3-state Potts model on the square lattice, with J₁, J₃, J₄ and J₅

The infinite square lattice consists of the integer points (x, y), with metric R² = x² + y². Each site has one of 3 colours s, and H = Σ J δ(sᵢ, sⱼ), counting each pair once, with couplings labelled by symmetry class.

class | R² | example | pairs per site
1 | 1 | (0,0) to (1,0) | 2
3 | 4 | (0,0) to (2,0) | 2
4 | 5 | (0,0) to (2,1) | 4
5 | 8 | (0,0) to (2,2) | 2

Bound the ground-state energy per site, E₀, for (J₁, J₃, J₄, J₅) = (−6, −1, 1, 1), (5, 5, −4, 4), (6, −2, −1, 1), (4, 1, −1, −1), (12, 3, 2, 1) and (−10, 2, 6, −1).

With spatial averages P = ⟨δ(sᵢ, sⱼ)⟩, the energy per site is E = 2J₁P₁ + 2J₃P₃ + 4J₄P₄ + 2J₅P₅. An inequality that holds in every state of a small cluster can be averaged over all the cluster's symmetry images. That makes it a linear constraint on these moments in any configuration, periodic or not. Below, a, b, c, … are the values on a cluster's sites, in order, and brackets give the classes of their pairs. Each step adds a constraint that the last optimum violates, and minimizes E again. The steps were picked from a wider search, with the final certificate known.

For (−6, −1, 1, 1), E = −12P₁ − 2P₃ + 4P₄ + 2P₅. Term by term, E ≥ −14 at the moments (P₁, P₃, P₄, P₅) = (1, 1, 0, 0).
On the right triangle a (0,0), b (2,0), c (0,1) [ac in class 1; ab in 3; bc in 4], weights −1, 1, 1 give ⟨Σ N²⟩ = 3 − 2P₁ − 2P₃ + 2P₄ ≥ 1, or L₁ = 1 − P₁ − P₃ + P₄ ≥ 0. Here N is the total weight of the sites of one colour, and 3 integers with a given sum have the least Σ N² when as equal as possible. It was −1 at the last optimum; now linear programming gives E ≥ −12 at (1, 0, 0, 0).
On the straight row a (0,0), b (1,0), c (2,0) [ab, bc in 1; ac in 3], weights 1, −1, 1 give ⟨Σ N²⟩ = 3 − 4P₁ + 2P₃ ≥ 1, or L₂ = 1 − 2P₁ + P₃ ≥ 0. It was −1; now E ≥ −10 at (1, 1, 1, 0).
On (0,0), (1,0), (2,2) [ab in 1; bc in 4; ac in 5], weights 1, −1, 1 give ⟨Σ N²⟩ = 3 − 2P₁ − 2P₄ + 2P₅ ≥ 1, or L₃ = 1 − P₁ − P₄ + P₅ ≥ 0. It was −1; now E ≥ −9 at (3/4, 1/2, 1/4, 0).
The certificate is E + 9 = 5L₁ + 3L₂ + L₃ + P₅, in which no term is negative. From above, a search of periodic cells suggests colour 1 where y ≡ 0, 1 mod 4; otherwise colour 2 (4-site cell). Per cell 6 of 8, 4 of 8, 4 of 16 and 0 of 8 pairs are alike, which matches the optimum, so E₀ = −9.
Relative to the ordering energy (a uniformly random configuration’s energy minus this one’s), −8/3 + 9 = 19/3, the gap went 79%, 47%, 16%, 0, and dropping one constraint reopens it to 79% (L₁), 47% (L₂) or 16% (L₃). The simpler choice of colour 1 everywhere has moments (1, 1, 1, 1), so the certificate's nonzero term is P₅ = 1, and it lies 1 above the lower bound.

For (5, 5, −4, 4), E = 10P₁ + 10P₃ − 16P₄ + 8P₅. With L₁ to L₃, E ≥ −16 at (0, 0, 1, 0).
On (0,0), (2,0), (1,2) [ab in 3; ac, bc in 4], weights 1, 1, −1 give ⟨Σ N²⟩ = 3 + 2P₃ − 4P₄ ≥ 1, or L₄ = 1 + P₃ − 2P₄ ≥ 0. It was −1; now E ≥ −8 at (0, 0, 1/2, 0).
On the square a (0,0), b (2,0), c (0,2), d (2,2) [ab, ac, bd, cd in 3; ad, bc in 5], unit weights give ⟨Σ N²⟩ = 4 + 8P₃ + 4P₅ ≥ 4+1+1, or L₅ = −1 + 4P₃ + 2P₅ ≥ 0. It was −1; now E ≥ −15/2 at (0, 1/4, 5/8, 0).
On a (−1,−1), b (0,0), c (1,0), d (0,1) [bc, bd in 1; ab, cd in a further class 2, with R² = 2; ac, ad in 4], weights −1, 1, 1, 1 give ⟨Σ N²⟩ = 4 + 4P₁ − 4P₄ ≥ 1+1, or L₆ = 1 + 2P₁ − 2P₄ ≥ 0. It was −1/4; now E ≥ −25/4 at (1/8, 1/4, 5/8, 0).
The certificate is E + 25/4 = 3L₄ + (7/4)L₅ + 5L₆ + (9/2)P₅. Take colour 1 where 2x − y ≡ 0, 3 mod 8; colour 2 for 4, 7; otherwise colour 3 (8-site cell). Per cell 2 of 16, 4 of 16, 20 of 32 and 0 of 16 pairs are alike, which matches the optimum, so E₀ = −25/4.
Relative to the ordering energy, 4 + 25/4 = 41/4, the gap went 95%, 17%, 12%, 0, and dropping one constraint reopens it to 7.3% (L₄), 17% (L₅) or 12% (L₆). For general couplings the multipliers are −J₁ − 2J₄ on L₄, (J₁ + 2J₃ + 2J₄)/4 on L₅, J₁ on L₆ and (4J₅ − J₁ − 2J₃ − 2J₄)/2 on P₅. Varying J₅ alone, the proof holds for J₅ ≥ 7/4. Below 7/4 the structure is beaten by colour 1 where x − y ≡ 0 mod 3; colour 2 for 2; otherwise colour 3 (3-site cell), with moments (0, 0, 1/2, 1/2).

For (6, −2, −1, 1), E = 12P₁ − 4P₃ − 4P₄ + 2P₅. With L₁ to L₆, E ≥ −6 at (0, 1, 1/2, 0).
On the sites of L₁, weights 1, −1, 1 give ⟨Σ N²⟩ = 3 + 2P₁ − 2P₃ − 2P₄ ≥ 1, or L₇ = 1 + P₁ − P₃ − P₄ ≥ 0. It was −1/2; now E ≥ −4 at (0, 1, 0, 0).
On (0,0), (2,0), (0,2) [ab, ac in 3; bc in 5], weights −1, 1, 1 give ⟨Σ N²⟩ = 3 − 4P₃ + 2P₅ ≥ 1, or L₈ = 1 − 2P₃ + P₅ ≥ 0. It was −1, but (0, 1/2, 1/2, 0) still reaches −4.
On a (0,0), b (1,0), c (2,0), d (0,1), e (1,1), with [ab] for δ(a, b), add these lines, whose means follow the arrows:
  2([ad] + [de]) + [ab] + [bc] + [be] → 7P₁
  −[ac] → −P₃
  −2[cd] → −2P₄
  [ae] − [ce] → 0, in class 2
Over 3⁵ states the least sum is −1, so L₉ = 1 + 7P₁ − P₃ − 2P₄ ≥ 0. It was −1/2; now E ≥ −16/5 at (1/10, 1/2, 3/5, 0).
On a (0,0), b (1,0), c (0,1), d (1,1), e (2,1), f (1,2), g (2,2), add:
  2([ab] + [ac] + [eg] + [fg]) + [bd] + [cd] + [de] + [df] → 12P₁
  −([bf] + [ce]) → −2P₃
  −([ae] + [af] + [bg] + [cg]) → −4P₄
  [bc] + [ef] − ([be] + [cf]) → 0, in class 2
Over 3⁷ states the least sum is −2, so L₁₀ = 1 + 6P₁ − P₃ − 2P₄ ≥ 0. It was −1/10; now E ≥ −3 at (0, 1/2, 1/4, 0).
The certificate is E + 3 = L₈ + 2L₁₀ + P₅. Take colour 1 where 2x + y ≡ 0 mod 4; colour 2 for 1; otherwise colour 3 (4-site cell). Per cell 1 of 8, 4 of 8, 10 of 16 and 0 of 8 pairs are alike, and the moments are (1/8, 1/2, 5/8, 0), so E₀ = −3.
Relative to the ordering energy, 2 + 3 = 5, the gap went 60%, 20%, 20%, 4.0%, 0, and dropping one constraint reopens it to 20% (L₈) or 4.0% (L₁₀). The simpler choice of colour 1 where x + y ≡ 0 mod 2; otherwise colour 2 (2-site √2×√2 cell) has moments (0, 1, 0, 1), so the certificate's nonzero term is P₅ = 1, and it lies 1 above the lower bound.

For (4, 1, −1, −1), E = 8P₁ + 2P₃ − 4P₄ − 2P₅. With L₁ to L₁₀, E ≥ −4 at (0, 0, 1/2, 1).
On the sites of L₃, weights 1, 1, −1 give ⟨Σ N²⟩ = 3 + 2P₁ − 2P₄ − 2P₅ ≥ 1, or L₁₁ = 1 + P₁ − P₄ − P₅ ≥ 0. It was −1/2; now E ≥ −3 at (0, 0, 1/2, 1/2).
The certificate is E + 3 = L₄ + 2L₁₁ + 6P₁ + P₃. Take colour 1 where x − y ≡ 0 mod 3; colour 2 for 2; otherwise colour 3 (3-site cell). Per cell 0 of 6, 0 of 6, 6 of 12 and 3 of 6 pairs are alike, which matches the optimum, so E₀ = −3.
Relative to the ordering energy, 4/3 + 3 = 13/3, the gap went 23%, 0, and dropping one constraint reopens it to 23% (L₁₁). Dropping just L₄ costs nothing. For general couplings the multipliers are J₅ − 2J₄ on L₄, −2J₅ on L₁₁, 2J₁ + 2J₅ on P₁ and 2J₃ + 2J₄ − J₅ on P₃. Varying J₄ alone, the proof holds for −3/2 ≤ J₄ ≤ −1/2.

For (12, 3, 2, 1), E = 24P₁ + 6P₃ + 8P₄ + 2P₅. With L₁ to L₁₁, E ≥ 1 at (0, 0, 0, 1/2).
On a (−1,0), b (0,0), c (1,0), d (0,2) [ab, bc in 1; ac, bd in 3; ad, cd in 4], unit weights give ⟨Σ N²⟩ = 4 + 4P₁ + 4P₃ + 4P₄ ≥ 4+1+1, or L₁₂ = −1 + 2P₁ + 2P₃ + 2P₄ ≥ 0. It was −1; now E ≥ 3 at (0, 1/2, 0, 0).
On the parallelogram a (0,−1), b (0,0), c (2,0), d (2,1) [ab, cd in 1; bc in 3; ac, bd in 4; ad in 5], unit weights give ⟨Σ N²⟩ = 4 + 4P₁ + 2P₃ + 4P₄ + 2P₅ ≥ 4+1+1, or L₁₃ = −1 + 2P₁ + P₃ + 2P₄ + P₅ ≥ 0. It was −1/2; now E ≥ 4 at (0, 1/6, 1/3, 1/6).
On a (0,0), b (2,0), c (0,1), d (2,1), e (0,2) [ac, bd, ce in 1; ab, ae, cd in 3; ad, bc, de in 4; be in 5], unit weights give ⟨Σ N²⟩ = 5 + 6P₁ + 6P₃ + 6P₄ + 2P₅ ≥ 4+4+1, or L₁₄ = −2 + 3P₁ + 3P₃ + 3P₄ + P₅ ≥ 0. It was −1/3, but (0, 1/2, 0, 1/2) still reaches 4.
On a (0,0), b (2,0), c (0,1), d (2,1), e (0,2), add:
  2([ac] + [bd] + [ce]) → 6P₁
  2[cd] + [ab] + [ae] → 4P₃
  2([ad] + [bc] + [de]) → 6P₄
  [be] → P₅
Over 3⁵ states the least sum is 3, so L₁₅ = −3 + 6P₁ + 4P₃ + 6P₄ + P₅ ≥ 0. It was −1/2; now E ≥ 22/5 at (0, 2/5, 1/5, 1/5).
On a (0,0), b (1,0), c (2,0), d (0,1), e (1,1), f (2,1), g (0,2), k (1,2), l (2,2), add:
  5([ab] + [ad] + [bc] + [cf] + [dg] + [fl] + [gk] + [kl]) − ([be] + [de] + [ef] + [ek]) → 36P₁
  6([ac] + [ag] + [cl] + [gl]) + 5([bk] + [df]) → 34P₃
  5([af] + [ak] + [bg] + [bl] + [cd] + [ck] + [dl] + [fg]) → 40P₄
  6([al] + [cg]) → 12P₅
  2([bd] + [bf] + [dk] + [fk]) − 2([ae] + [ce] + [eg] + [el]) → 0, in class 2
Over 3⁹ states the least sum is 26, so L₁₆ = −13 + 18P₁ + 17P₃ + 20P₄ + 6P₅ ≥ 0. It was −1; now E ≥ 23/5 at (0, 3/5, 1/20, 3/10).
On the sites of L₁₆, add:
  8([ab] + [ad] + [bc] + [cf] + [dg] + [fl] + [gk] + [kl]) − ([be] + [de] + [ef] + [ek]) → 60P₁
  8([bk] + [df]) + 6([ac] + [ag] + [cl] + [gl]) → 40P₃
  8([af] + [ak] + [bg] + [bl] + [cd] + [ck] + [dl] + [fg]) → 64P₄
  6([al] + [cg]) → 12P₅
  2([bd] + [bf] + [dk] + [fk]) − 2([ae] + [ce] + [eg] + [el]) → 0, in class 2
Over 3⁹ states the least sum is 32, so L₁₇ = −8 + 15P₁ + 10P₃ + 16P₄ + 3P₅ ≥ 0. It was −3/10; now E ≥ 14/3 at (0, 1/3, 1/6, 2/3).
The certificate is E − 14/3 = (2/9)L₁₆ + (2/9)L₁₇ + (50/3)P₁. Take colour 1 where x − y ≡ 0, 2 mod 6; colour 2 for 1, 4; otherwise colour 3 (6-site cell). Per cell 0 of 12, 4 of 12, 4 of 24 and 8 of 12 pairs are alike, which matches the optimum, so E₀ = 14/3.
Relative to the ordering energy, 40/3 − 14/3 = 26/3, the gap went 42%, 19%, 7.7%, 7.7%, 3.1%, 0.77%, 0, and dropping one constraint reopens it to 2.4% (L₁₆) or 0.77% (L₁₇). For general couplings the multipliers are (4J₃ − 2J₄ − 8J₅)/3 on L₁₂, (2J₃ − 4J₄ + 4J₅)/9 on L₁₆, (8J₄ − 4J₃ − 2J₅)/9 on L₁₇ and (6J₁ − 12J₄ + 2J₅)/3 on P₁. Varying J₄ alone, the proof holds for 7/4 ≤ J₄ ≤ 2. Below 7/4 the structure is beaten by colour 1 where x − y ≡ 0 mod 3; colour 2 for 2; otherwise colour 3 (3-site cell), with moments (0, 0, 1/2, 1/2).

For (−10, 2, 6, −1), E = −20P₁ + 4P₃ + 24P₄ − 2P₅. With L₁ to L₁₇, E ≥ −14 at (2/3, 1/3, 0, 1).
On the sites of L₃, weights −1, 1, 1 give ⟨Σ N²⟩ = 3 − 2P₁ + 2P₄ − 2P₅ ≥ 1, or L₁₈ = 1 − P₁ + P₄ − P₅ ≥ 0. It was −2/3; now E ≥ −38/3 at (2/3, 1/3, 0, 1/3).
On the sites of L₆, weights 1, −1, 1, 1 give ⟨Σ N²⟩ = 4 − 4P₁ + 4P₄ ≥ 1+1, or L₁₉ = 1 − 2P₁ + 2P₄ ≥ 0. It was −1/3; now E ≥ −65/6 at (37/72, 1/36, 1/72, 1/2).
On a cluster of 12 sites, optimized weights (not listed), checked on all 3¹² states, give L₂₀ = 5 − 10P₁ + 12P₄ − 2P₅ ≥ 0. It was −35/36; now E ≥ −9 at (3/5, 1/5, 1/10, 1/10).
The certificate is E + 9 = L₅ + 2L₂₀. Take colour 1 at (0,0), (3,0), (0,3), (3,3); colour 2 at (0,1), (3,1), (0,2), (3,2); otherwise colour 3, with periods (4,0), (0,4) (16-site 4×4 cell). Per cell 20 of 32, 8 of 32, 8 of 64 and 0 of 32 pairs are alike, and the moments are (5/8, 1/4, 1/8, 0), so −9 ≤ E₀ ≤ −17/2. The gap, 2·(1/4) = 1/2, comes from L₂₀ = 1/4. The search did not close it.
Relative to the ordering energy, 2 + 17/2 = 21/2, the gap went 52%, 40%, 22%, 4.8%, and dropping one constraint widens it to 9.4% (L₅) or 22% (L₂₀). The simpler choice of colour 1 where y ≡ 0 mod 3; colour 2 for 1; otherwise colour 3 (3-site cell) has moments (1/2, 1/2, 0, 0), so the certificate's nonzero term is L₅ = 1, and it lies 1 above the lower bound.

The searches whose results were kept took 1 s.